A moment hierarchy for spins 1/2 on a polyhedron of 3 triangles, 9 pentagons and 4 hexagons

All 25 sites have spin s = 1/2. H = Σ J Sᵢ·Sⱼ over 39 bonds:
J = 1 on the path 1–2–…–25, 1–8, 1–22, 2–19, 3–7, 4–18, 5–12, 6–12, 9–23, 10–12, 11–24, 12–14, 13–17, 15–25, 16–20, 21–25
It has 3.4×10⁷ states and 6 site symmetries. Enclose its ground-state energy E₀.

Bounds are rounded outwards (lower ones down, upper ones up). Gaps and percentages come from the printed bounds.

Luttinger–Tisza. As a matrix, J + diag(μ) ⪰ 0 for μ = 2.39 on {1,19,21}, 2.47 on {2,20,22}, 2.34 on {3,16,23}, 2.7 on {4,7,9,15,17,24}, 1.57 on {5,6,10,11,13,14}, 2.38 on {8,18,25} and 4.48 on {12}. Then H + ½Σ μSᵢ² is a sum of squares, and E₀ ≥ −½Σ μ s(s+1) = −½(3×2.39×0.75 + 3×2.47×0.75 + 3×2.34×0.75 + 6×2.7×0.75 + 6×1.57×0.75 + 3×2.38×0.75 + 4.48×0.75) ≥ −22.065. With s² instead, unentangled states have ⟨H⟩ ≥ −7.355.

Or split H into solvable pieces and their symmetry images, and add up the minima. S(A) sums the spins on the sites A:
  S₁·S(2,8,22) ≥ −(1/2)×(3/2 + 1) = −1.25; likewise S₁₉·S(2,18,20) and S₂₁·S(20,22,25)
  S₃·S(2,4,7) ≥ −(1/2)×(3/2 + 1) = −1.25; likewise S₁₆·S(15,17,20) and S₂₃·S(9,22,24)
  S₄·S(5,18) ≥ −(1/2)×(1 + 1) = −1; likewise S₇·S(6,8), S₉·S(8,10), S₁₅·S(14,25), S₁₇·S(13,18) and S₂₄·S(11,25)
  0.5 S(5,6,12)² ≥ 0.5×(1/2)×(3/2) = 0.375; likewise S(10,11,12)² and S(12,13,14)²
Subtract the squares' s(s+1) terms, 4.5×0.75 = 3.375. So E₀ ≥ −3×1.25 − 3×1.25 − 6×1 + 3×0.375 − 3.375 = −15.75. Luttinger–Tisza's optimum would make S₁·S(2,8,22) ≈ −1.79, below its minimum.

Singlets on 2–19, 3–7, 4–18, 5–6, 8–9, 10–11, 12–14, 13–17, 15–25, 16–20, 21–22, 23–24 give E₀ ≤ −12×0.75 = −9.

Matrix-product states of spin 1/2 keeping 10, 30, 100 and 300 multiplets (12 s) certify E₀ ≤ −11.526, −11.766, −11.840 and −11.847. From below, minimize ⟨H⟩ over moments that obey ⟨O†O⟩ ≥ 0 for O in a growing span of operators, and two commutator conditions that any ground state meets. Quadratics are Sᵢ·Sⱼ, Sᵢ×Sⱼ and the symmetric traceless tensors SᵢᵃSⱼᵇ. Gaps are relative to the best trial energy, −11.847:
  the identity and the 25 spins, which is Luttinger–Tisza with the best μ (60 moments, <0.1 s): E₀ ≥ −22.024, gap 86%
  + quadratics on the 39 bonds (406 moments, 0.2 s): E₀ ≥ −13.693, gap 16%
  + ⟨[H, Sᵢ·Sⱼ×Sₖ]⟩ = 0 on connected sites, where it needs no new moments (406 moments, 0.2 s): E₀ ≥ −13.629, gap 15%
  + ⟨[O†, [H, O]]⟩ ≥ 0 on bonds (421 moments, 0.3 s): E₀ ≥ −13.259, gap 12%
So −0.5304 ≤ E₀/25 ≤ −0.4738. Entanglement gains at least −7.355 + 11.847 = 4.492, and the enclosure's width, 1.412, is 31% of that.

The quadratics gain 8.331 in reaching −13.693. That bound barely changes without Sᵢ·Sⱼ, falls to −15.203 (18% of the gain lost) without Sᵢ×Sⱼ and barely changes without the tensors.

Uncertified mean ⟨Sᵢ·Sⱼ⟩ in the last relaxation (trial state in brackets), for 51 of the 300 pairs:
  distance 1: −0.351 (−0.317) on 6 pairs like 1–2, −0.382 (−0.311) on 3 pairs like 1–8, −0.387 (−0.386) on 3 pairs like 2–3, −0.335 (−0.245) on 6 pairs like 3–4, −0.450 (−0.483) on 6 pairs like 4–5, −0.342 (−0.305) on 6 pairs like 4–18, −0.259 (−0.139) on 3 pairs like 5–6
  distance 2: 0.079 (0.107) on 6 pairs like 1–3
  distance 3: −0.014 (−0.046) on 6 pairs like 1–4
  distance 4: 0.057 (0.036) on 6 pairs like 1–5
The pieces' gap of 33% arises as the trial state's unrounded correlations give S₁·S(2,8,22) ≈ −0.95 against −1.25, S₃·S(2,4,7) ≈ −0.88 against −1.25, S₄·S(5,18) ≈ −0.79 against −1 and 0.5 S(5,6,12)² ≈ 0.57 against 0.375.

With ⟨H⟩ at most the trial energy, quadratics and commutators certify that in any ground state ⟨Sᵢ·Sⱼ⟩, averaged over the 3 pairs like 5–6, is in [−0.718, 0.248], which leaves its sign open. Likewise S(S+1) ≤ 30.8, so the total spin is at most 9/2.